Extended Bose–Hubbard model on the triangular lattice at fixed chemical potential: moment bootstrap

Each site of the infinite triangular lattice holds any number of bosons, n = b†b. A site has 6 neighbours.
H = −Σ_⟨ij⟩ (b_i†b_j + h.c.) + (1/3) Σ_⟨ij⟩ n_i n_j + 2 Σ n_i(n_i − 1) − Σ n_i.
Bound e, the lowest energy per site over all particle numbers.

Bounds and proved ranges are rounded outwards (lower ends down, upper ends up). Gaps come from the rounded bounds.

For a first lower bound, dropping (b_i − b_j)†(b_i − b_j) ≥ 0 and n_i n_j ≥ 0 from every bond leaves 2n(n − 1) − 7n on each site. For n = 0, 1, 2, … this convex function starts 0, −7, −10, −9, −4, so e ≥ −10.

Trial states give the upper bounds −4.643 from a mean-field product with ⟨n⟩ = 1.30 and |⟨b⟩| = 1.11; −4.689 from a product of clusters of 4 sites.

The bootstrap works with the moments of a large periodic lattice's ground state, which stays a ground state when averaged over the space group, complex conjugation and the global phase. Let 1 be a neighbour of site 0, and average over the choices. Then
e = −⟨n⟩ + 2⟨b†²b²⟩ − 6⟨b₀†b₁⟩ + ⟨n₀n₁⟩.
Minimizing this under constraints that the ground state obeys gives a lower bound. For any operators O, the matrix ⟨O†O′⟩ is positive (positivity), and ⟨[H, O]⟩ = 0 (stationarity). As no O can lower the energy, the matrix G(O, O′) = ½⟨O†[H, O′] + O′†[H, O]⟩ is positive too (stability). For example,
G(b, b) = ⟨n⟩ − 4⟨b†²b²⟩ + 6⟨b₀†b₁⟩ − 2⟨n₀n₁⟩
G(b†, b†) = −1 + 9⟨n⟩ + 4⟨b†²b²⟩ − 6⟨b₀†b₁⟩ + 2⟨n₀n₁⟩
G(n, n) = 6⟨b₀†b₁⟩
G(b², b²) = −2⟨b†²b²⟩ − 8⟨b†³b³⟩ + 12⟨b₀†²b₀b₁⟩ − 4⟨b₀†²b₁†b₀²b₁⟩
G(b†b², b†b²) = −3⟨b†²b²⟩ − 11⟨b†³b³⟩ − 4⟨b†⁴b⁴⟩ + 12⟨b₀†²b₀b₁⟩ − 2⟨b₀†²b₁†b₀²b₁⟩ + 6⟨b₀†³b₀²b₁⟩ − 2⟨b₀†³b₁†b₀³b₁⟩
G(b†², b†²) = 4 + 64⟨n⟩ + 50⟨b†²b²⟩ + 8⟨b†³b³⟩ − 24⟨b₀†b₁⟩ + 16⟨n₀n₁⟩ − 12⟨b₀†²b₀b₁⟩ + 4⟨b₀†²b₁†b₀²b₁⟩
G(b, b†b²) = −3⟨b†²b²⟩ − 4⟨b†³b³⟩ + 6⟨b₀†²b₀b₁⟩ − 2⟨b₀†²b₁†b₀²b₁⟩

The first rung is positivity for the operators 1, b₀², b₀³, and b, b† and n on site 0 and its 6 neighbours. Later rungs add stationarity and stability, which grow with the moments in use, and these groups of operators with their adjoints (not counting any that the first rung has):
hops (12 operators): b_i†b_j, n_j on bonds at site 0
far (24 operators): b within two steps
cubics (62 operators): b_i, n_i b_i, n_i b_j, b_i†b_j² on the hops' bonds
pairs (25 operators): b_i², b_i b_j there
quartics (37 operators): b_i†²b_i², b_i†²b_i b_j, n_i n_j there
integers: ⟨O†(n₀ − m)(n₀ − m − 1)O′⟩ is positive, for m = 0…3 and O of degree 2 or less
Each dual certificate is checked in interval arithmetic. Its residual is controlled by a priori bounds ⟨b†ᵏbᵏ⟩ ≤ 2.8, 4.9, 9.1, 20, … for k = 1, 2, …, which follow from G(bᵏ, bᵏ) ≥ 0.

Each row keeps the earlier constraints. Where there was a choice, the first column shows the gap that each candidate would leave, and the best was taken. Gaps to −4.689 are relative to the size of the best trial state's hopping energy, which is 7.44.
gap if added | added | moments | largest matrix | e ≥ | gap | seconds (other candidates excluded)
– | first rung | 9 | 8 | −6.751 | 28% | 0.02
– | stationarity and stability | 24 | 8 | −6.751 | 28% | 0.03
hops 6.0%, far 28%, cubics 9.4%, pairs 28%, quartics 25%, integers 23% | hops | 82 | 20 | −5.135 | 6.0% | 0.09
far 6.0%, cubics 4.5%, pairs 4.9%, quartics 4.3%, integers 6.0% | quartics | 206 | 57 | −5.010 | 4.3% | 0.2
far 4.3%, cubics 4.0%, pairs 4.3%, integers 4.2% | cubics | 591 | 57 | −4.988 | 4.0% | 2
far 3.1%, pairs 4.0%, integers 4.0% | far | 858 | 57 | −4.920 | 3.1% | 6
pairs 3.1%, integers 3.1% | pairs | 859 | 57 | −4.919 | 3.1% | 5
– | integers | 859 | 57 | −4.918 | 3.1% | 4
The last rung has 41 stationarity equations. Its gap is 4.9% without stability, 4.2% without cubics, 4.1% without hops, 4.0% without far, 3.6% without quartics and still 3.1% without any one of pairs, integers or stationarity.

Some optimal moments of the first and last rungs follow. They are uncertified, and quantities at an optimum use their unrounded values. Extremizing a moment on the last rung, with the energy held below the best trial state's, proves a range for it. A dash marks a first-rung moment that isn't in e.
moment | first rung | last rung | proved range
⟨n⟩ | 1.50 | 1.32 | 1.23 to 1.39
⟨b†²b²⟩ | 0.75 | 1.19 | 0.99 to 1.32
⟨b₀†b₁⟩ | 1.50 | 1.27 | 1.14 to 1.32
⟨n₀n₁⟩ | 2.25 | 1.63 | 1.42 to 1.80
⟨b†³b³⟩ | – | 0.72 | 0.51 to 0.86
At the last optimum, G(b, b†b²)² ≤ G(b, b) G(b†b², b†b²) reads 1.10² ≤ 0.909 × 4.95. The density is strictly between 1 and 2, which excludes a Mott insulator of integer filling. In all, −4.918 ≤ e ≤ −4.689. Fitted to the last rung's moments, the operator A ≈ b₀ + 0.2n₀b₀ − 0.22 Σ_j b_j + 0.016n₀ Σ_j b_j − 0.0031 Σ_j n_j b_j has ⟨A†A⟩ = 0.0016 before rounding, against 1.3 for its first term alone, so its square is a nearly tight constraint.

With stationarity, stability, hops, quartics and cubics added, at other chemical potentials:
coefficient of Σ n | e ≥ | trial state's e | ⟨n⟩
1 | −2.68 | −2.43 | 0.82 to 1.06
0 | −3.75 | −3.47 | 1.01 to 1.23
−2 | −6.41 | −6.08 | 1.36 to 1.58
−3 | −8.00 | −7.64 | 1.54 to 1.75